Ground-state bootstrap of a triangle of quartic oscillators with a tail

On the whole of ℝ⁴, with ħ = 1, H = ½(p_x² + p_y² + p_z² + p_w²) + V and
  V = (x² + y² + z² + w²) + 0.1(x⁴ + y⁴ + z⁴ + w⁴) − 0.25(xy + xz + yz + zw) + 0.5x².
Bound the ground energy E₀ on both sides.

Bounds, including derived ones, are rounded outwards (lower ones down, upper ones up). Widths and growth factors come from the printed numbers, and keep two significant digits.

Expanded, V = 0.1x⁴ + 0.1y⁴ + 0.1z⁴ + 0.1w⁴ + 1.5x² − 0.25xy − 0.25xz + y² − 0.25yz + z² − 0.25zw + w². The ground state is invariant under (x, y, z, w) → (−x, −y, −z, −w). The partial derivatives of V are
  V_x = 0.4x³ + 3x − 0.25y − 0.25z
  V_y = 0.4y³ − 0.25x + 2y − 0.25z
  V_z = 0.4z³ − 0.25x − 0.25y + 2z − 0.25w
  V_w = 0.4w³ − 0.25z + 2w
Stationarity, ⟨[H, O]⟩ = 0, gives
  O = xp_x: ⟨p_x²⟩ = 0.4⟨x⁴⟩ + 3⟨x²⟩ − 0.25⟨xy⟩ − 0.25⟨xz⟩
  O = yp_y: ⟨p_y²⟩ = 0.4⟨y⁴⟩ − 0.25⟨xy⟩ + 2⟨y²⟩ − 0.25⟨yz⟩
  O = zp_z: ⟨p_z²⟩ = 0.4⟨z⁴⟩ − 0.25⟨xz⟩ − 0.25⟨yz⟩ + 2⟨z²⟩ − 0.25⟨zw⟩
  O = wp_w: ⟨p_w²⟩ = 0.4⟨w⁴⟩ − 0.25⟨zw⟩ + 2⟨w²⟩
  O = xp_y − yp_x: −0.4⟨x³y⟩ + 0.4⟨xy³⟩ − 0.25⟨x²⟩ − ⟨xy⟩ − 0.25⟨xz⟩ + 0.25⟨y²⟩ + 0.25⟨yz⟩ = 0
  O = xp_z − zp_x: −0.4⟨x³z⟩ + 0.4⟨xz³⟩ − 0.25⟨x²⟩ − 0.25⟨xy⟩ − ⟨xz⟩ − 0.25⟨xw⟩ + 0.25⟨yz⟩ + 0.25⟨z²⟩ = 0
So E₀ = ⟨ε⟩, with ε = 0.3x⁴ + 0.3y⁴ + 0.3z⁴ + 0.3w⁴ + 3x² − 0.5xy − 0.5xz + 2y² − 0.5yz + 2z² − 0.5zw + 2w².

Every state has ⟨O†O⟩ ≥ 0, and the ground state also has ⟨O†[H, O]⟩ ≥ 0, as O cannot lower its energy. For O = ∂_x + W, with a polynomial W, these are ⟨P⟩ ≥ 0 and ⟨N⟩ ≥ 0, where
  P = xV_x + W² − W_x, N = ½V_xx − 2WV_x + 0.5|∇W|², and likewise in the other variables.

From above:
  O = ∂_x + 1.83x − 0.014y − 0.014z − 0.001w: N₁ = −1.464x⁴ + 0.0112x³y + 0.0112x³z + 0.0008x³w − 10.38x² + 0.999xy + 0.999xz + 0.006xw − 0.007y² − 0.014yz − 0.0005yw − 0.007z² − 0.0005zw + 3.1746465
  O = ∂_y − 0.014x + 1.56y + 0.019z + 0.001w: N₂ = 0.0112xy³ − 1.248y⁴ − 0.0152y³z − 0.0008y³w − 0.007x² + 0.836xy + 0.0025xz + 0.0005xw − 5.64y² + 0.704yz − 0.004yw + 0.0095z² + 0.0005zw + 2.217079
  O = ∂_z − 0.014x + 0.019y + 1.57z + 0.01w: N₃ = 0.0112xz³ − 0.0152yz³ − 1.256z⁴ − 0.008z³w − 0.007x² + 0.0025xy + 0.841xz − 0.002xw + 0.0095y² + 0.709yz + 0.0145yw − 5.68z² + 0.745zw + 0.005w² + 2.2327785
  O = ∂_w − 0.001x + 0.001y + 0.01z + 1.56w: N₄ = 0.0008xw³ − 0.0008yw³ − 0.008zw³ − 1.248w⁴ − 0.0005xz + 0.004xw + 0.0005yz − 0.004yw + 0.005z² + 0.74zw − 5.64w² + 2.216851
  −ε − 0.29N₁ − 0.34N₂ − 0.34N₃ − 0.34N₄ = 0.12456x⁴ − 0.003248x³y − 0.003248x³z − 0.000232x³w − 0.003808xy³ − 0.003808xz³ − 0.000272xw³ + 0.12432y⁴ + 0.005168y³z + 0.000272y³w + 0.005168yz³ + 0.000272yw³ + 0.12704z⁴ + 0.00272z³w + 0.00272zw³ + 0.12432w⁴ + 0.01496x² − 0.0748xy − 0.07633xz − 0.00259xw − 0.0836y² + 0.02347yz − 0.002065yw − 0.0717z² − 0.004925zw − 0.0841w² − 3.187328375
This is −3.257 plus a sum of squares, whose exact Gram matrix has size 11.
Hence E₀ ≤ 3.257.

Give weight 1 to x, y, z and w and weight 2 to each momentum. Both conditions, for all O up to a total weight, and stationarity, for products of two such O, form a semidefinite program in the moments. Its least and greatest ⟨H⟩ bound E₀, and its duals are checked exactly. The width between the bounds is relative to the zero-point energy, E₀ − min V ≈ 3.10.

constraints | free moments | lower | upper | width | seconds
⟨V⟩ with position moments only | 45 | −0.0001 | none | — | 0.06
weight 2, without ⟨O†[H, O]⟩ ≥ 0 | 39 | 3.022 | none | — | 0.08
weight 2 (19 operators) | 39 | 3.022 | 3.203 | 0.058 | 0.1
weight 3 (55 operators) | 143 | 3.104323 | 3.1063 | 6.4×10⁻⁴ | 4

Trial states give E₀ ≤ 3.1123 (Hartree product) and E₀ ≤ 3.104382 (15 oscillator states a variable). The bootstrap's upper bound passes the first at weight 3.

With constraints left out at weight 3, each bound's distance from the opposite end of the best interval, [3.104323, 3.104382], grows by the factor in brackets:

restriction | lower | upper
momenta appear in no product | 3.10386 (×8.8) | 3.197 (×47)
no O above weight 2 mixes three variables | 3.104323 (×1.0) | 3.1063 (×1.0)
⟨O†O⟩ only to weight 2 | 3.022 (×1400) | 3.203 (×50)
no O of weight 3 acts on z | 3.082 (×380) | 3.133 (×15)
no O of weight 3 acts on w | 3.082 (×380) | 3.133 (×15)

The same constraints bound other means. The further columns are uncertified.

mean of | certified at weight 3 | a loose optimum at weight 2, without ⟨O†[H, O]⟩ ≥ 0 | Hartree product state
x² | [0.27565, 0.27593] | 0.2854 | 0.27
y² | [0.32591, 0.32674] | 0.35 | 0.32
z² | [0.32717, 0.32803] | 0.35 | 0.32
w² | [0.32479, 0.32560] | 0.34 | 0.32
xy | [0.01432, 0.01457] | 0.017 | 0 within 10⁻⁴
zw | [0.01708, 0.01755] | 0.020 | 0 within 10⁻⁴
yw | [0.00124, 0.00169] | 0.0019 | 0 within 10⁻⁴
x⁴ | [0.2247, 0.2280] | 0.08147 | 0.22
p_x² | [0.91042, 0.91094] | 0.88 | 0.91

The loose optimum has ⟨x⁴⟩/⟨x²⟩² = 1.00, as if |x| took a single value, while the true ratio is in [2.951, 3.001]. The covariance of x and y is in [0.01432, 0.01457], so they are correlated. O = 0.33x + 0.78y + z + 0.59w has zero mean, ⟨O[H, O]⟩ ≤ 1.0328 and ⟨O²⟩ ≥ 0.7362, so E₁ − E₀ ≤ 1.403 (diagonalization gives 1.398).